A moment bootstrap for the attractive Hubbard model on the tetrahelix at n = 1

Spin-½ electrons move on an infinite one-dimensional lattice. The bonds are of three types:
  α (first neighbours): j–(j+1), with t = 1
  β (second neighbours): j–(j+2), with t = 0.25
  γ (third neighbours): j–(j+3), with t = 0.25
Each site has six bonds.

  H = −Σ_bonds t T_ij + Σ_sites U d_i,

with T_ij = Σ_σ (c†_iσ c_jσ + h.c.), n_i = n_i↑ + n_i↓ and d_i = n_i↑ n_i↓. Here U = −2. There is n = 1 electron per site, and e is the ground-state energy per site. Which families of operators raise the lower bound on e most?

Bounds on e are rounded outwards (lower ones down, upper ones up). Gaps and percentages come from the rounded bounds.

For any operators O_a, the matrix ⟨O_a† O_b⟩ is positive semidefinite. The expectation values (moments) of a ground state averaged over the symmetries of H obey this. So the least energy of all symmetric moments that do, and that have the given density, is a lower bound, which a sum of squares certifies. The equation of motion
  [c_3↑, H] = −0.25 [c_0↑ + c_1↑ + c_5↑ + c_6↑] − [c_2↑ + c_4↑] − 2 n_3↓ c_3↑
suggests which O to try.

Positive density matrices on single bonds, kept throughout, give e ≥ −3.54139. At that optimum the amplitudes g = ⟨c†_i↑ c_j↑⟩ around a site have Σg² = 6 × 0.4932² ≈ 1.459, above Pauli's limit ⟨n↑⟩(1 − ⟨n↑⟩) = 0.500 × 0.500 ≈ 0.250. Operators are taken from windows: those of radius 0 to 2, counted in bonds, around the sites 0 1 2 3 hold 4, 10 and 16 sites. Taking as O every c_i and c†_i in the largest window gives −2.05370. That optimum has Σg² = 2 × 0.3102² + 2 × 0.0050² + 2 × 0.0843² ≈ 0.207. The site is empty, spin up, spin down or doubly occupied with probabilities 0.446, 0.054, 0.054 and 0.446, for which Cauchy–Schwarz allows 0.054(√0.446 + √0.446)² ≈ 0.096, so no state has these moments. Adding b_iσ = (2n_i,−σ − 1)c_iσ gives −1.85367. With windows of radius 0, 1 and 2 this bound is −1.97622, −1.85579 and −1.85367.

Upper bounds come from trial states. Uncorrelated sites, filled at random so as to minimize just the on-site terms, have energy −1. A BCS state (on-site pair amplitudes up to 0.29) gives e ≤ −1.73007. Matrix-product states of bond dimension 16, 40 and 100 give e ≤ −1.77263, −1.77432 and −1.77466. A gap is the distance from a lower bound to −1.77466, relative to the energy −1 + 1.77466 = 0.77466 gained over the uncorrelated sites.

Each round now tries every remaining family and keeps the best. One-site operators fill the window of radius 1, and the others that of radius 0, which has 6 bonds. Here a pair i, j is a bond; a triple i, j, k is any three connected sites; ñ_i = n_i − 1; S is the spin. Adjoints and all spin components are included. The 4-site ρ is the density matrix of the sites 0 1 2 3. A ground state also has ⟨[H, O]⟩ = 0, which is tried for number-conserving O of low degree whose equation needs no new moments. Each entry is the rise of the rounded lower bound, in percent of the distance 0.07901 from −1.85367 to the upper bound, and 0 stands for anything under 0.05.
family | new moments at first | round 1 | round 2 | round 3 | round 4 | round 5 | round 6
{n_i, n_i², S_i, c†_i c_j} | 77 | 35.7 | 1.4 | 0.3 | 0.5 | 0.1 | 0.1
{c_i c_i, c_i c_j} | 36 | 0 | 1.4 | 0 | 0.3 | 0.2 | 0.2
ñ_i c_j | 95 | 30.9 | 4.8 | 3.4 | 2.9 | 3.0 | kept
S_i c_j | 102 | 44.4 | 5.9 | 5.5 | 3.4 | kept | kept
c†_i c_j c_j | 107 | 15.0 | 7.0 | kept | kept | kept | kept
S_i S_j | 8 | 0 | 0 | 0 | 0 | 0 | 0
ñ_i ñ_j | 6 | 0 | 0 | 0 | 0 | 0 | 0
S_i b_j | 102 | 14.3 | 2.1 | 1.3 | 0.9 | 0.8 | 0.8
c†_i c_j c_k | 298 | 12.3 | 6.7 | 6.0 | kept | kept | kept
4-site ρ | 446 | 61.0 | kept | kept | kept | kept | kept
⟨[H, O]⟩ = 0 | 0 | no equations | no equations | no equations | 0.2 | 0.3 | 0.5
Once 4-site ρ is in, the gain from {c_i c_i, c_i c_j} grows from 0% to 1.4%. Most of what S_i c_j offered in round 1 is also supplied by 4-site ρ. Most of what {n_i, n_i², S_i, c†_i c_j} offered in round 1 is also supplied by 4-site ρ.

In the ladder each row adds to those above it. The last columns are some uncertified means at one optimum. Sums and limits use their unrounded values.
added | moments | largest matrix | seconds for this solve alone | lower bound | gap | d_i | T_ij on α | T_ij on β | T_ij on γ | S_i·S_j on γ | Σg² | its Cauchy–Schwarz limit
bonds only | 26 | 4 | <0.1 | −3.54139 | 228% | 0.291 | 1.973 | 1.973 | 1.973 | −0.313 | 1.459 | 0.243
c_i | 38 | 16 | <0.1 | −2.05370 | 36% | 0.446 | 1.241 | 0.020 | −0.337 | −0.021 | 0.207 | 0.096
b_i | 62 | 32 | <0.1 | −1.85367 | 10% | 0.386 | 1.093 | 0.069 | −0.116 | −0.027 | 0.152 | 0.176
4-site ρ | 508 | 36 | 1 | −1.80547 | 4.0% | 0.367 | 1.069 | 0.071 | −0.060 | −0.051 | 0.144 | 0.196
c†_i c_j c_j | 578 | 44 | 1 | −1.79995 | 3.3% | 0.365 | 1.073 | 0.057 | −0.069 | −0.038 | 0.145 | 0.197
c†_i c_j c_k | 788 | 68 | 2 | −1.79519 | 2.7% | 0.364 | 1.083 | 0.052 | −0.113 | −0.022 | 0.149 | 0.198
S_i c_j | 858 | 80 | 2 | −1.79253 | 2.3% | 0.363 | 1.088 | 0.052 | −0.137 | −0.003 | 0.151 | 0.199
ñ_i c_j | 928 | 92 | 2 | −1.79013 | 2.0% | 0.361 | 1.096 | 0.046 | −0.159 | −0.005 | 0.154 | 0.201
S_i b_j | 992 | 104 | 2 | −1.78951 | 1.9% | 0.361 | 1.094 | 0.048 | −0.155 | −0.004 | 0.153 | 0.201
all the others at once | 1074 | 104 | 3 | −1.78902 | 1.9% | 0.359 | 1.101 | 0.047 | −0.166 | −0.004 | 0.155 | 0.203
A spin with six neighbours has Σ_j S_i·S_j ≥ −2. In the row 'bonds only', a site holds a spin with probability 0.418, which allows −0.836, yet the sum is −1.880. The later rows respect this to 0.01.

From the bound −1.78951 after round 6, leaving out c_i costs 0.06497; b_i costs 0.00942; c†_i c_j c_j costs 0.00278; S_i c_j costs 0.00275; ñ_i c_j costs 0.00240; c†_i c_j c_k costs 0.00210; 4-site ρ costs 0.00138; S_i b_j costs 0.00062.

The gap 0.01436 of the best bound splits among the terms of H by the difference of their uncertified means:
term | coefficient per site | mean in the bound | in the best trial state | part of the gap
d_i | −2 | 0.35889 | 0.35504 | 0.00770
T_ij on α bonds | −1 | 1.10107 | 1.09966 | 0.00141
T_ij on β bonds | −0.25 | 0.04681 | 0.04063 | 0.00155
T_ij on γ bonds | −0.25 | −0.16614 | −0.18097 | 0.00371
These approximate parts add up to 0.01437.

Result: −1.78902 ≤ e ≤ −1.77466, a gap of 1.9%. The best mean-field energy found, −1.73007, is too high by 0.04459 to 0.05895.